Deep tunnelling of CD₃ in 2-fluoropropene

The CD₃ group of 2-fluoropropene (SMILES C=C(C)F) turns about its C–C bond. In cm⁻¹, on 2π-periodic functions,

H = −2.98 d²/dφ² + V, V = 882(1 − cos 3φ)/2 − 13(1 − cos 6φ)/2.

V was fitted to MP2/def2-TZVPP energies along a relaxed scan, and F = 2.98 comes from the reduced moment of inertia; the rounded numbers define H.

The ground state, of energy E₀, has period 2π/3. The lowest level whose state gains a phase exp(2πi/3) over that angle lies higher by δ. Bound δ without subtracting two energies. All claims are about this model, not about experiment.

Bounds on E₀, δ and the integrals M and R are rounded outwards (lower ones down, upper ones up), but the tabulated q± and ψ± to the nearest. Ratios, percentages and bounds on δ come from the printed numbers.

Put θ = 3φ, let ψ be the ground state, and write M = ∫ψ² dθ and R = ∫ψ⁻² dθ over one period. Write the other state as fψ, with f(θ + 2π) = exp(2πi/3)f(θ). Then δ = min 26.82∫ψ²|f′|²/∫ψ²|f|². Over any period f changes by √3|f|, so by Cauchy–Schwarz 3|f|² ≤ R∫ψ²|f′|², and δ ≥ 80.46/(MR). Since 4·13 < 882, V rises all the way from θ = 0 to π, and ψ falls. Now try f = 1 + (exp(2πi/3) − 1)t, with t(θ) = R⁻¹∫₀^θ ψ⁻². It has |f|² = 1 − 3t(1 − t), and ψ²t ≤ θ/R up to π, so ∫ψ²|f|² ≥ M − 3π²/R and δ ≤ 80.46/(MR − 3π²).

A rough E₀ is enough. With c = cos θ, exp(2.66c) has local energy 238.2324 − 369.6588c + 202.7676c² ≥ 69.7, which is Barta's lower bound. The state cos^10(θ/2) has ⟨c⟩ = 10/11 and energy 26.82·10²/76 + 882/22 − 13·21/(11·12) ≈ 35.29 + 40.09 − 2.07. So 69.7 ≤ E₀ ≤ 73.4.

Start at the barrier top with ψ = 1, ψ′ = 0, and follow ψ″ = qψ, q = (V − E₀)/26.82, into the well. By Sturm's comparison a larger q makes ψ larger. On 6 steps of 30°, use q₊ = (max V − 69.7)/26.82 or q₋ = (min V − 73.4)/26.82, with values of ψ± at each step's end:

θ | V | q₋ | q₊ | ψ₋ | ψ₊
180° to 150° | 882.0 to 819.7 | 27.83 | 30.29 | 7.95 | 8.95
150° to 120° | 819.7 to 651.8 | 21.56 | 27.96 | 96.1 | 145
120° to 90° | 651.8 to 428.0 | 13.22 | 21.70 | 733 | 1770
90° to 60° | 428.0 to 210.8 | 5.121 | 13.36 | 3060 | 13700
60° to 30° | 210.8 to 55.8 | −0.6550 | 5.259 | 6480 | 57800
30° to 0° | 55.8 to 0.0 | −2.737 | −0.5170 | held | 124000

The first entries are cosh(5.275π/6) and cosh(5.503π/6). ψ₋ is held constant from the step on which it would turn down, since the true ψ keeps rising. Integrating exactly, M ≤ 2∫ψ₊² ≤ 1.06×10¹⁰ and R ≤ 2∫ψ₋⁻² ≤ 0.380, which already proves δ ≥ 1.99×10⁻⁸ cm⁻¹. The table refines the steps, and its starred rows use 73.181 ≤ E₀ ≤ 73.182, from 13 plane waves and a Schur complement.

steps | M | R | δ | upper/lower | time
6 | [7.31×10⁷, 1.06×10¹⁰] | [0.363, 0.380] | [1.99×10⁻⁸, 3.04×10⁻⁶] | 150 | 2 ms
20 | [4.84×10⁸, 2.28×10⁹] | [0.3638, 0.3666] | [9.62×10⁻⁸, 4.57×10⁻⁷] | 4.8 | 2 ms
100 | [8.73×10⁸, 1.30×10⁹] | [0.3641, 0.3654] | [1.69×10⁻⁷, 2.54×10⁻⁷] | 1.50 | 8 ms
500 | [9.80×10⁸, 1.16×10⁹] | [0.36426, 0.36517] | [1.89×10⁻⁷, 2.26×10⁻⁷] | 1.20 | 40 ms
2500 | [1.00×10⁹, 1.14×10⁹] | [0.36428, 0.36514] | [1.93×10⁻⁷, 2.21×10⁻⁷] | 1.15 | 200 ms
2500* | [1.009×10⁹, 1.022×10⁹] | [0.365074, 0.365087] | [2.156×10⁻⁷, 2.185×10⁻⁷] | 1.013 | 200 ms
20000* | [1.0148×10⁹, 1.0164×10⁹] | [0.3650797, 0.3650816] | [2.1683×10⁻⁷, 2.1718×10⁻⁷] | 1.0016 | 1.4 s

At 2500 steps the rough E₀ accounts for 91% of ln(upper/lower). In the end E₀ is known to 0.001 cm⁻¹ and δ to 3.5×10⁻¹⁰, or 0.16% of itself; subtraction would need both levels to 12 digits (uncertified, it gives 2.1701×10⁻⁷). Half a tunnelling period of the CD₃ group in 2-fluoropropene is about 7.7×10⁻⁵ s. Mathieu's deep-well formula 160.92·√(2/π)·s^(3/4)·exp(−4√s), with s = 882/26.82 ≈ 32.8859 and the term −13(1 − cos 6φ)/2 ignored, gives 1.92×10⁻⁷, or 0.885 times the lower bound.

Gaps and ratios use the printed bounds unless stated. Intermediate decimals and uncertified values are each rounded from full precision. The final bounds are the row with 20000 steps, and the worked staircase is the first row.